Carrying a lower bound's operators from one geometry to the next: 7 electrons in 6 orbitals of CSe⁺ at 4.05 Å

CSe⁺, with its nuclei 4.05 Å apart along z. We keep 7 electrons in 6 localized ROHF/def2-TZVP orbitals of the doublet, and freeze the other 32. Filled in the mean field: 1 = s(Se), 2 = px(Se), 3 = pz(C). Half filled: 4 = py(Se). Empty: 5 = px(C), 6 = py(C).

Let a_p and b_p remove an up and a down electron from orbital p, and E_pq = a_p†a_q + b_p†b_q. Then H = Σ h_pq E_pq + ½ Σ (pq|rs) (E_pq E_rs − δ_qr E_ps) is defined by these rounded integrals, with h_pq = h_qp and (pq|rs) = (qp|rs) = (rs|pq). Any others are set to zero. That can drop small repulsion integrals, apart from their mean field, which we add to h. With that and the rounding, this H is only a model of the active space. Energies are in millihartree.
h11 = −3142, h22 = −2591, h33 = −1792, h44 = −2607, h55 = −1698, h66 = −1698, h13 = −8, h25 = 8, h46 = 3
(11|11) = 497, (11|22) = 449, (11|33) = 161, (11|44) = 454, (11|55) = 129, (11|66) = 129, (22|22) = 446, (22|33) = 155, (22|44) = 399, (22|55) = 127, (22|66) = 127, (33|33) = 481, (33|44) = 155, (33|55) = 485, (33|66) = 485, (44|44) = 459, (44|55) = 127, (44|66) = 127, (55|55) = 609, (55|66) = 547, (66|66) = 609
(12|12) = 100, (13|13) = 8, (14|14) = 101, (23|23) = 2, (24|24) = 26, (34|34) = 2, (35|35) = 27, (36|36) = 27, (56|56) = 31
(11|13) = −3, (11|25) = −2, (11|46) = −2, (22|13) = −2, (22|25) = −2, (33|13) = 5, (44|13) = −2, (44|25) = −2, (44|46) = −2, (55|13) = 4, (55|25) = 2, (66|13) = 4, (66|25) = 2

E₀ is the lowest energy of this finite-basis H for 7 electrons with total spin 1/2. ⟨H⟩ is linear in the moments γ_pq = ⟨E_pq⟩ and Γ(pq|rs) = ⟨E_pq E_rs⟩ − δ_qr γ_ps, the spin-free one- and two-electron reduced density matrices (RDMs). As H is real, we can take the state to be real, with γ_pq = γ_qp and Γ(pq|rs) = Γ(rs|pq) = Γ(qp|sr). Minimizing ⟨H⟩ over all values of the moments that meet a chosen set of necessary conditions is a semidefinite program, and gives a lower bound (the variational 2-RDM method, or bootstrap).

Our operators are the excitations E_pq, the triplet excitations M_pq = √6 b_p†a_q, the singlet pairs S_pq = b_q a_p + b_p a_q, the triplet pairs T_pq = √6 a_q a_p, the hole pairs S† and T†, and c_p = √2 a_p and c†. The square roots only clear fractions. Averaging a state over all directions of its spin leaves γ and Γ unchanged, so we always do so, for trial states too. Then γ and Γ determine the averages of our operators' products. Normal ordering gives
⟨E_pq†E_rs⟩ = δ_pr γ_qs + Γ(qp|rs)
⟨M_pq†M_rs⟩ = 3δ_pr γ_qs − Γ(qp|rs) − 2Γ(qs|rp)
⟨S_pq†S_rs⟩ = Γ(pr|qs) + Γ(ps|qr)
⟨T_pq†T_rs⟩ = Γ(pr|qs) − Γ(ps|qr)
⟨c_p†c_q⟩ = γ_pq
For holes, replace γ_pq by 2δ_pq − γ_pq, and add 2δ_pq w_rs + 2δ_rs w_pq − δ_ps w_rq − δ_rq w_ps to each Γ(pq|rs), where w = δ − γ.

The N-representability conditions that we impose are:
- Sum rules, two for the number of electrons and one for the total spin: Σ γ_pp = 7, Σ_r Γ(pq|rr) = 6γ_pq and Σ Γ(pq|qp) = −12.
- Box bounds: 0 ≤ γ_pp ≤ 2, 0 ≤ Γ(pp|qq) ≤ 4, and any other γ is within ±1 and Γ within ±2.
- ⟨A†A⟩ ≥ 0 for each single operator A above.
- The square O†O has ⟨O†O⟩ ≥ 0 for every real combination O of the operators in a chosen basis, so that their moment matrix ⟨A†B⟩ is positive semidefinite. It has a block for each type of operator, and the constant 1 counts as type E. Complete blocks give the P (S, T), Q (S†, T†) and G (E, M) conditions.

This H is small enough to diagonalize, so we do that first. To make a trial state, we take the main kets of the exact lowest state, and optimize and round their amplitudes. This trial state, which we don't normalize, gives an upper bound. In its kets, pq creates the singlet pair a_p†b_q† + a_q†b_p†, pp creates a_p†b_p†, and a lone p creates a_p†.
ψ = 50|11 22 46 3⟩ + 24|11 22 36 4⟩ + |11 22 44 3⟩
Its energy is U ≈ −11570.125. The orbitals hold 2.00, 2.00, 1.00, 1.00, 0.00 and 1.00 electrons. By the gap we mean U minus the lower bound, and by a gain or loss a rise or fall of the lower bound. We also solve with complete blocks beforehand, and use that bound and E₀ to judge our progress and decide when to stop.

We start from 21 operators, and add 13 by a quick search that, after each solve, takes the candidate with the highest estimated gain per operator. That gives this basis:
Block E: 1, E11, E13, E14, E22, E31, E33, E41, E44
Block M: M11, M14, M35, M41, M44, M53
Block S: S11, S14, S22, S25, S33, S44, S55, S66
Block S†: S11†, S14†, S22†, S44†, S46†
Block T: T14
Block T†: T14†
Block c: c1, c4
Block c†: c1†, c4†
The bound is then −11606.7.

At each step we look for single operators or small groups that would rule out the current minimizer, and shortlist them, mainly by cheap estimates that use ψ. We try each candidate by solving again, and keep the one that raises the bound most per operator. Those that we show or work through are picked afterwards: the winner, and a sample that favours large gains and violations. Choices are made before rounding, and ties or very near ties are broken arbitrarily. Gains, losses and computed bounds follow from the rounded gaps, so a very small gain or loss shows as zero. Moments, matrix entries, weights and other diagnostics are each rounded from unrounded values, so they can disagree in the last digits, or show as zero when small. Numbers are computed in floating point unless they are called proved. Proved bounds are rounded outwards, and the windows between them come from the printed numbers. By the minimizer we mean the optimal moments, taken near their analytic centre if they aren't unique.

In tables, O combines the new operators, and perhaps some already in the basis, so that its square has a negative average at the minimizer.

Steps 1 and 2, showing only what we keep:
step | gap | add | O | ⟨O†O⟩ | in ψ | gain
1 | 36.6 | E25 | E25 + 0.7 E33 − 0.7 E44 | −5.6 | <0.01 | 24.1
2 | 12.54 | E46 | E44 + E46 − 0.7 E11 | −5.0 | 1.7 | 5.97

The dual solution is a certificate: it writes ⟨H⟩ as the bound plus nonnegative terms, such as weighted squares. A term's slack is its value in ψ, so the slacks add up to the gap and show where the bound, or ψ, falls short. In a tight certificate, an operator's square can therefore have a large weight only if the operator nearly annihilates ψ. A certificate's split into squares isn't unique, so squares that we quote in different places can come from different splits.

Step 3. The gap is 6.57. We try 29 candidates, and show 11.
Terms with most slack, taking at most one from each block: the square of E22 + 0.72 E46 + 0.55 E11 − 3.13 + … with weight 3.4 has 2.8; the square of M46 with weight 2.6 has 1.2.
(a) The minimizer has Γ(11|25) = −1.82 (0.00 in ψ; coefficient −4 in ⟨H⟩, counting every term with this moment), γ11 = 2.00, γ55 = 0.48, Γ(11|11) = 2.00, Γ(12|51) = 0, Γ(22|55) = 0.54 and Γ(25|52) = 0.36. For O = M11 − M25,
⟨O†O⟩ = [3γ11 − 3Γ(11|11)] + [3γ55 − 2Γ(22|55) − Γ(25|52)] + 2[Γ(11|25) + 2Γ(12|51)] = 0.00 + 0.00 − 3.64 = −3.64, against 0 in ψ.
Adding M25 gains 0.00. The new minimizer satisfies this square mainly by moving Γ(12|51) from 0 to 0.91.
(b) The minimizer has Γ(11|46) = 1.41 (0.04 in ψ; coefficient −4 in ⟨H⟩), γ44 = 1.43, Γ(25|46) = 0 and Γ(46|64) = 0.54. For O = E25 + 0.6 E11 − 0.4 E64,
⟨O†O⟩ = [γ55 + Γ(25|52)] + 0.36[γ11 + Γ(11|11)] + 0.16[γ44 + Γ(46|64)] + 1.2Γ(11|25) − 0.8Γ(25|46) − 0.48Γ(11|46) = 0.84 + 1.44 + 0.32 − 2.18 + 0.00 − 0.68 = −0.26, against 1.7 in ψ.
Adding E64 gains 3.80.
(c) The minimizer has γ25 = −0.91 (0.00 in ψ; coefficient 16 in ⟨H⟩) and γ22 = 1.58. For O = c2† − 0.6 c5†,
⟨O†O⟩ = [2 − γ22] + 0.36[2 − γ55] + 1.2γ25 = 0.420 + 0.547 − 1.092 = −0.125, against 0.72 in ψ.
Adding c2† and c5† gains 0.18, though neither helps alone.
Gains from other candidates: E16 → 0.00; E52 → 2.97; E55 → 0.65; E66 → 0.65; M46 → 0.00; M52 → 0.00; S16† → 0.00; S25† → 0.63.
We keep E64, which moves an electron from py(Se) to py(C).

Step 4. The gap is 2.771. We try 29 candidates, and show 8.
Slack in each block or other part of the certificate, leaving out any that rounds to zero: single operators 1.01, E 1.64, S 0.09, S† 0.03.
add | O | ⟨O†O⟩ | in ψ | gain
E52 | E25 + 0.4 E11 + 0.2 E52 | −0.10 | 0.72 | 1.305
M25 | M11 − M25 | −2.6 | 0 | 0.000
M46 | M11 + M46 | −0.26 | 0.46 | 0.002
M52 | M11 − 0.3 M52 | −0.37 | 0.54 | 0.000
S16† | S14† − S16† | −0.15 | 0 | 0.000
S25†, S55† | S25† − 0.9 S22† − 0.4 S55† | −0.61 | 0.64 | 0.199
S33† | S22† + 0.8 S33† | −0.17 | 0 | 0.170
c2†, c5† | c2† − 0.4 c5† | −0.025 | 0.32 | 0.059
We keep E52, which moves an electron from px(Se) to px(C).

With 4 operators added, the gap is 1.466. We stop here, and accept this gap against the 1.056 that complete blocks would leave. We try removing each operator in turn, and drop 18 that add little. We keep these, with a gap of 1.470:
Block E: 1, E11, E13, E22, E25, E31, E33, E44, E46, E52, E64
Block S: S22, S33, S44, S55, S66
Block S†: S11†, S22†, S44†, S46†

The sum-of-squares certificate for the conditions that we chose, rounded to rational numbers and verified in exact arithmetic, proves E₀ ≥ −11571.595. These are some of its main squares:
weight | operator | slack
318 | E11 + 0.69 E44 + 0.62 E22 − 4.08 + … | 0.13
58 | E22 + 0.76 E44 + 0.23 E33 − 2.99 + … | 0.07
22 | S55 + 0.35 S66 + 0.3 S33 | <0.0001
20 | S66 + 0.22 S33 | <0.0001
Since S55 takes an electron from the nearly empty px(C), it nearly annihilates ψ, and its square averages to about 0 there.

With the trial state, we have proved −11571.595 ≤ E₀ ≤ −11570.124, a window of 1.471. Our earlier diagonalization gave E₀ ≈ −11570.215, so the lower bound is off by 1.380 and the upper by 0.091.

The next geometry: 7 electrons in 6 orbitals of CSe⁺ at 3.30 Å. The orbitals are now 1 = s(Se), 2 = px(Se), 3 = σ(C–Se), 4 = py(Se), 5 = px(C), 6 = py(C). We number each geometry's orbitals to match the last as well as we can, by their names, integrals and mean-field density, and carry each operator over by those numbers. H now has these integrals:
h11 = −3212, h22 = −2654, h33 = −2106, h44 = −2671, h55 = −1860, h66 = −1860, h13 = −38, h25 = 17, h46 = 12
(11|11) = 496, (11|22) = 447, (11|33) = 213, (11|44) = 451, (11|55) = 156, (11|66) = 156, (22|22) = 442, (22|33) = 203, (22|44) = 396, (22|55) = 154, (22|66) = 154, (33|33) = 476, (33|44) = 203, (33|55) = 470, (33|66) = 470, (44|44) = 455, (44|55) = 154, (44|66) = 154, (55|55) = 609, (55|66) = 547, (66|66) = 609
(12|12) = 100, (13|13) = 13, (14|14) = 100, (23|23) = 4, (24|24) = 25, (34|34) = 4, (35|35) = 26, (36|36) = 26, (56|56) = 31
(11|13) = −3, (11|25) = −9, (11|46) = −6, (22|25) = −8, (22|46) = −5, (33|13) = 11, (33|25) = 6, (33|46) = 4, (44|13) = −2, (44|25) = −7, (44|46) = −7, (55|13) = 6, (55|25) = 9, (55|46) = 6, (66|13) = 6, (66|25) = 8, (66|46) = 7
(12|15) = −3, (12|35) = 2, (14|16) = −2, (14|36) = 2

As before, we first diagonalize H, solve with complete blocks, and make a trial state:
ψ = 50|11 22 46 3⟩ + 21|11 22 36 4⟩ − 15|11 23 44 5⟩ − 9|11 35 44 2⟩ + 6|11 22 44 3⟩ − |22 33 46 1⟩
Its energy is U ≈ −12038.306. The orbitals hold 2.00, 1.92, 1.00, 1.09, 0.08 and 0.91 electrons.

With the same 20 operators, the bound is −12116.1 and the gap is 77.8. This is what removing some of them would lose, for the last H and for this one:
operator | loss before | loss now
E25 | 4.34 | 39.7
E33 | 56.7 | 68.5
S33 | 115.9 | 118.8
S44 | 4.06 | 8.0
S55 | 116.0 | 114.0
S11† | 402 | 408
S44† | 226.9 | 224

Steps 1 to 3, showing only what we keep:
step | gap | add | O | ⟨O†O⟩ | in ψ | gain
1 | 77.8 | S25† | S11† − 0.9 S25† | −6.8 | 0.11 | 11.9
2 | 65.9 | E55 | E55 + 0.8 E25 − 0.6 E46 | −5.2 | 0.27 | 7.8
3 | 58.1 | M11, M13, M25, M46 | M11 + M25 + M46 − 0.9 M13 | −33 | 0.5 | 37.2

Step 4. The gap is 20.88. We try 23 candidates, and show 8.
Slack by part: box bounds 16.0, single operators 0.8, E 1.2, M 1.6, S 1.2, S† 0.1.
Terms with most slack: 4.0(2 + Γ(12|35)) has 8; 4.0(2 + Γ(14|36)) has 8.
(a) The minimizer has Γ(12|35) = −2 (0.00 in ψ; coefficient 4 in ⟨H⟩). For A = T13† and B = T25†,
⟨A†A⟩ = 6 − 3γ11 − 3γ33 + Γ(11|33) − Γ(13|31) = 0
⟨A†B⟩ = Γ(12|35) − Γ(15|32) = −2, ⟨B†B⟩ = 6 − 3γ22 − 3γ55 + Γ(22|55) − Γ(25|52) = 0
So O = A + B has ⟨O†O⟩ = −4.0, against 0.03 in ψ.
Adding T13† and T25† would constrain Γ(12|35), whose box-bound term has slack 8.0. They gain 0.00. The new minimizer satisfies this square mainly by moving Γ(15|32) from 0 to −2.
(b) The minimizer has Γ(12|35) = −2 (0.00 in ψ; coefficient 4 in ⟨H⟩), γ11 = 2.00, γ55 = 0.13, Γ(12|21) = −1.86 and Γ(35|53) = −0.13. For O = E21 + E35,
⟨O†O⟩ = [γ11 + Γ(12|21)] + [γ55 + Γ(35|53)] + 2Γ(12|35) = 0.14 + 0.00 − 4.00 = −3.86, against 0.08 in ψ.
Adding E21 and E35 would constrain Γ(12|35), whose box-bound term has slack 8.0. They gain 7.90, though neither helps alone.
(c) The minimizer has Γ(14|36) = −2 (0.00 in ψ; coefficient 4 in ⟨H⟩), γ66 = 0.78, Γ(14|41) = −1.14 and Γ(36|63) = −0.78. For O = E36 + 0.8 E41,
⟨O†O⟩ = [γ66 + Γ(36|63)] + 0.64[γ11 + Γ(14|41)] + 1.6Γ(14|36) = 0.00 + 0.55 − 3.20 = −2.65, against 0.60 in ψ.
Adding E36 and E41 would constrain Γ(14|36), whose box-bound term has slack 8.0. They gain 7.79, though neither helps alone.
Gains from other candidates: E14 and E63 → 7.89; M15 and M23 → 3.96; M66 → 0.28; S13† → 0.00; S33† → 1.56.
We keep E21 and E35. The new certificate has E21 in the square of E35 + 0.21 E21, with weight 10, and its cross terms with E21 supply all of the coefficient 4 of Γ(12|35) in ⟨H⟩.

Step 5. The gap is 12.98. We try 27 candidates, and show 6.
Terms with most slack: 4.0(2 + Γ(14|36)) has 8.0.
The off-diagonal moments that lower the minimizer's energy most, relative to ψ, are Γ(14|36) = −2 (0.00 in ψ; coefficient 4 in ⟨H⟩), Γ(14|41) = −1.16 (−1.09 in ψ; coefficient 100 in ⟨H⟩), Γ(46|66) = −0.23 (0.00 in ψ; coefficient 14 in ⟨H⟩) and γ13 = 0.06 (0.02 in ψ; coefficient −76 in ⟨H⟩).
add | O | ⟨O†O⟩ | in ψ | gain
E14, E63 | E14 + 0.9 E63 | −3.3 | 0.09 | 7.88
M16, M43 | M16 − 0.9 M43 | −6.4 | 0.49 | 3.84
S46 | S66 + 0.3 S46 | −0.13 | 0.14 | 0.41
S13† | S13† + 0.7 S46† | −2.0 | 0.74 | 0.00
S33† | S22† + S33† | −2.0 | 0 | 1.54
S66† | S25† − 0.6 S46† − 0.4 S66† | −0.14 | 0.63 | 0.22
We keep E14 and E63. The new certificate has E63 in the square of E14 + 0.09 E63, with weight 23, and its cross terms with E63 supply all of the coefficient 4 of Γ(14|36) in ⟨H⟩.

With 10 operators added, the gap is 5.10. We stop here to keep the program small. We try removing each operator in turn, but drop none.

The sum-of-squares certificate for the conditions that we chose, rounded to rational numbers and verified in exact arithmetic, proves E₀ ≥ −12043.41. These are some of its main squares:
weight | operator | slack
314 | E11 + 0.7 E22 + 0.69 E44 − 4.22 + … | 0.7
144 | E13 − 0.39 E44 − 0.38 E22 + 1.11 + … | 0.4
29 | E44 + 0.89 E22 + 0.36 E33 − 3.17 + … | 0.1
1.5 | E25 + 0.85 E55 + 0.69 E22 − 2.09 + … | 0.2
The sum E22 + E44 counts the electrons in px(Se) and py(Se) together, and that number fluctuates much less than its parts: its variance is 0.0086 in ψ, against 0.075 for E22 alone.
The sum E22 + E44 counts the electrons in px(Se) and py(Se) together, and that number fluctuates much less than its parts: its variance is 0.0086 in ψ, against 0.083 for E44 alone.
The sum E22 + E55 counts the electrons in px(Se) and px(C) together, and that number fluctuates much less than its parts: its variance is 0 in ψ, against 0.075 for E55 alone.

With the trial state, we have proved −12043.41 ≤ E₀ ≤ −12038.30, a window of 5.11. Our earlier diagonalization gave E₀ ≈ −12038.55, so the lower bound is off by 4.86 and the upper by 0.25.

The next geometry: 7 electrons in 6 orbitals of CSe⁺ at 2.70 Å. The orbitals are now 1 = s(Se), 2 = px(Se), 3 = py(Se), 4 = pz(C), 5 = px(C), 6 = py(C). H now has these integrals:
h11 = −3254, h22 = −2629, h33 = −2629, h44 = −2155, h55 = −2093, h66 = −2093, h14 = 28, h25 = 152, h36 = 152
(11|11) = 488, (11|22) = 416, (11|33) = 416, (11|44) = 211, (11|55) = 211, (11|66) = 211, (22|22) = 394, (22|33) = 353, (22|44) = 224, (22|55) = 230, (22|66) = 222, (33|33) = 394, (33|44) = 224, (33|55) = 222, (33|66) = 230, (44|44) = 624, (44|55) = 528, (44|66) = 528, (55|55) = 555, (55|66) = 500, (66|66) = 555
(12|12) = 88, (13|13) = 88, (14|14) = 7, (15|15) = 8, (16|16) = 8, (23|23) = 21, (24|24) = 4, (25|25) = 43, (26|26) = 4, (34|34) = 4, (35|35) = 4, (36|36) = 43, (45|45) = 29, (46|46) = 29, (56|56) = 27
(11|14) = −19, (11|25) = −65, (11|36) = −65, (22|14) = −13, (22|25) = −52, (22|36) = −42, (33|14) = −13, (33|25) = −42, (33|36) = −52, (44|14) = 30, (44|25) = 86, (44|36) = 86, (55|14) = 23, (55|25) = 91, (55|36) = 78, (66|14) = 23, (66|25) = 78, (66|36) = 91
(12|15) = −26, (12|24) = −5, (12|45) = 5, (13|16) = −26, (13|34) = −5, (13|46) = 5, (14|25) = 12, (14|36) = 12, (15|24) = 2, (16|34) = 2, (23|26) = −5, (23|35) = −5, (23|56) = 4, (24|45) = 7, (25|36) = 36, (26|35) = 4, (26|56) = 6, (34|46) = 7, (35|56) = 6

As before, we first diagonalize H, solve with complete blocks, and make a trial state:
ψ = 200|11 22 33 4⟩ + 67|11 22 36 4⟩ + 67|11 25 33 4⟩ + 40|11 22 46 3⟩ − 40|11 25 36 4⟩ + 40|11 33 45 2⟩ − 33|11 22 66 4⟩ − 33|11 33 55 4⟩ + 13|11 25 66 4⟩ + 13|11 36 55 4⟩ − 9|11 25 46 3⟩ − 9|11 36 45 2⟩ − 4|11 55 66 4⟩ + 2|11 45 66 2⟩ + 2|11 46 55 3⟩ + 2|22 36 44 1⟩ + 2|25 33 44 1⟩ − |25 36 44 1⟩
Its energy is U ≈ −12294.518, and its correlation energy, counted from its first ket, is 41. The orbitals hold 2.00, 1.77, 1.77, 1.00, 0.23 and 0.23 electrons.

With the same 30 operators, the bound is −13469 and the gap is 1174. This is what removing some of them would lose, for the last H and for this one:
operator | loss before | loss now
1 | 165.4 | 814
E13 | 32.3 | 175
E14 | 7.88 | 626
E31 | 27.2 | 175
E33 | 69.0 | 1096
E52 | 0.44 | 240
E55 | 7.69 | 74
M46 | 16.52 | 47
S22† | 224.3 | 175
S46† | 8.84 | 0

Step 1. The gap is 1174. We try 29 candidates, and show 10.
Slack by part: box bounds 915, single operators 35, E 179, M 4, S 38, S† 3.
(a) The minimizer has Γ(33|36) = 2 (0.18 in ψ; coefficient −104 in ⟨H⟩), γ36 = 0.97 (0.10 in ψ; coefficient 304 in ⟨H⟩), γ33 = 1.99, γ66 = 0.07, Γ(33|33) = 1.97 and Γ(36|63) = −0.06. For O = E36 − 0.5 E33,
⟨O†O⟩ = [γ66 + Γ(36|63)] + 0.25[γ33 + Γ(33|33)] − [γ36 + Γ(33|36)] = 0.01 + 0.99 − 2.97 = −1.97, against 0.88 in ψ.
Adding E36 would constrain Γ(33|36), Γ(11|36) and Γ(22|36), whose box-bound terms have slack 85 + 59 + 51 = 195. It gains 374.
(b) The minimizer has Γ(35|65) = −2 (0.00 in ψ; coefficient 12 in ⟨H⟩), Γ(33|66) = 0.11 and Γ(55|55) = 0.00. For O = S36 + S55,
⟨O†O⟩ = [Γ(33|66) + Γ(36|63)] + 2Γ(55|55) + 4Γ(35|65) = 0.05 + 0.00 − 8.00 = −7.95, against 0.38 in ψ.
Adding S36 would constrain Γ(33|36), Γ(34|64), Γ(35|65) and Γ(23|26), whose box-bound terms have slack 85 + 28 + 24 + 20 = 157. It gains 248.
(c) The minimizer has Γ(13|61) = 2 (−0.10 in ψ; coefficient −52 in ⟨H⟩), Γ(13|31) = −1.98 and Γ(16|61) = −0.06. For O = E13 − E16,
⟨O†O⟩ = [γ33 + Γ(13|31)] + [γ66 + Γ(16|61)] − 2[γ36 + Γ(13|61)] = 0.01 + 0.01 − 5.94 = −5.92, against less than 0.01 in ψ.
Adding E16 would constrain Γ(13|61) and Γ(13|16), whose box-bound terms have slack 109 + 104 = 213. It gains 259.
Gains from other candidates: E23, E26 and E32 → 143; E61 → 189; M16 → 158; M34 → 48; M61 → 96; S14, S25 and S36 → 389; S36† → 184.
We keep E36, which moves an electron from py(C) to py(Se).

Step 2. The gap is 800. We try 29 candidates, and show 12.
Slack by part: box bounds 720, single operators 9, E 33, M 3, S 34, S† 1.
Terms with most slack: 52(2 − Γ(13|61)) has 109; 52(2 − Γ(13|16)) has 104; the square of S33 + 0.85 S22 + 0.09 S66 + 0.04 S44 + … with weight 6.1 has 33.
(a) The minimizer has Γ(34|64) = −2 (0.00 in ψ; coefficient 14 in ⟨H⟩), Γ(33|66) = 0.37, Γ(36|63) = 0.37 and Γ(44|44) = 0.00. For O = S44 + 0.9 S36,
⟨O†O⟩ = 2Γ(44|44) + 0.81[Γ(33|66) + Γ(36|63)] + 3.6Γ(34|64) = 0.00 + 0.60 − 7.20 = −6.60, against 0.24 in ψ.
Adding S36 would constrain Γ(34|64), Γ(35|65) and Γ(23|26), whose box-bound terms have slack 28 + 24 + 20 = 72. It gains 80.
(b) The minimizer has Γ(24|45) = −2 (−0.27 in ψ; coefficient 14 in ⟨H⟩), γ44 = 0.96, γ55 = 0.16, Γ(22|55) = 0.19, Γ(25|44) = −0.18 and Γ(25|52) = 0.05. For O = M25 − 0.7 M44,
⟨O†O⟩ = [3γ55 − 2Γ(22|55) − Γ(25|52)] + 0.49[3γ44 − 3Γ(44|44)] + 1.4[2Γ(24|45) + Γ(25|44)] = 0.05 + 1.41 − 5.85 = −4.39, against 1.1 in ψ.
Adding M44 would constrain Γ(24|45), whose box-bound term has slack 24. It gains 26.
(c) The minimizer has Γ(13|61) = 2 (−0.10 in ψ; coefficient −52 in ⟨H⟩), γ33 = 1.63, γ36 = 0.15, γ66 = 0.37, Γ(13|31) = −1.61 and Γ(16|61) = −0.36. For O = E13 − E16,
⟨O†O⟩ = [γ33 + Γ(13|31)] + [γ66 + Γ(16|61)] − 2[γ36 + Γ(13|61)] = 0.02 + 0.01 − 4.30 = −4.27, against less than 0.01 in ψ.
Adding E16 would constrain Γ(13|61) and Γ(13|16), whose box-bound terms have slack 109 + 104 = 213. It gains 205.
Gains from other candidates: E45 → 19; E56 → 21; E61 → 171; M16 → 105; M34 → 44; M61 → 96; S11 → 31; S36† → 179; T13† and T16† → 102.
We keep E16, which moves an electron from py(C) to s(Se). Since E16 puts an electron into the nearly full s(Se), it nearly annihilates ψ, and its square averages to only 0.0001 there. The new certificate has E16 in the square of E16 − 0.38 E13 − 0.38 E31, with weight 69, and its cross terms with E16 supply all of the coefficient −52 of Γ(13|61) in ⟨H⟩.

Steps 3 to 8, showing only what we keep:
step | gap | add | O | ⟨O†O⟩ | in ψ | gain
3 | 595 | E34 | E34 + 0.7 E16 + 0.7 E46 | −5.3 | 0.30 | 91
4 | 504 | S25, S36 | S25 + 0.8 S66 + 0.7 S36 | −12 | 0.3 | 134
5 | 370 | S14† | S14† − S22† | −7.9 | 0.09 | 36
6 | 334 | S11 | S55 + 0.6 S11 | −3.3 | 1.5 | 31
7 | 303 | S33† | S22† + S33† | −5.4 | 0.18 | 25
8 | 278.0 | E62, E65 | E35 + E65 + 0.8 E62 | −10 | 2.0 | 59.5

With 10 operators added, the gap is 218.5. We stop here to keep the program small. We try removing each operator in turn, and drop E21, E55, M13, M46, S44† and S46†, which add little. The gap is then 219.4.

The sum-of-squares certificate for the conditions that we chose, rounded to rational numbers and verified in exact arithmetic, proves E₀ ≥ −12513.9. These are some of its main squares:
weight | operator | slack
253 | E11 + 0.87 E33 + 0.8 E22 − 4.93 + … | 26
62 | E14 − 0.34 E22 − 0.32 E33 + 1.2 + … | 4
20 | S66 + 0.34 S55 + 0.34 S44 + 0.33 S36 + … | 1
6.6 | E64 + 0.95 E34 − 0.67 E31 − 0.06 E46 | 4
To see why S66 and S36 go together, note that S66|11 22 66 4⟩ = S36|11 22 36 4⟩. These kets have amplitudes −33 and 67 in ψ, so they cancel in S66 + 0.49 S36. Its square averages to 0.0088 in ψ, against 0.092 for S66 alone.

With the trial state, we have proved −12513.9 ≤ E₀ ≤ −12294.5, a window of 219.4, or 5.4 times ψ's correlation energy. Our earlier diagonalization gave E₀ ≈ −12294.9, so the lower bound is off by 219.0 and the upper by 0.4.

Here is a summary, with the gap that each H has if we give it the final basis, or complete blocks:
distance in Å | gap at first | added | dropped | kept | gap then | with the final basis | with complete blocks
4.05 | 36.6 | 4 | 18 | 20 | 1.470 | 197.5 | 1.056
3.3 | 77.8 | 10 | 0 | 30 | 5.10 | 227.7 | 2.411
2.7 | 1174 | 10 | 6 | 34 | 219.4 | 219.4 | 2.754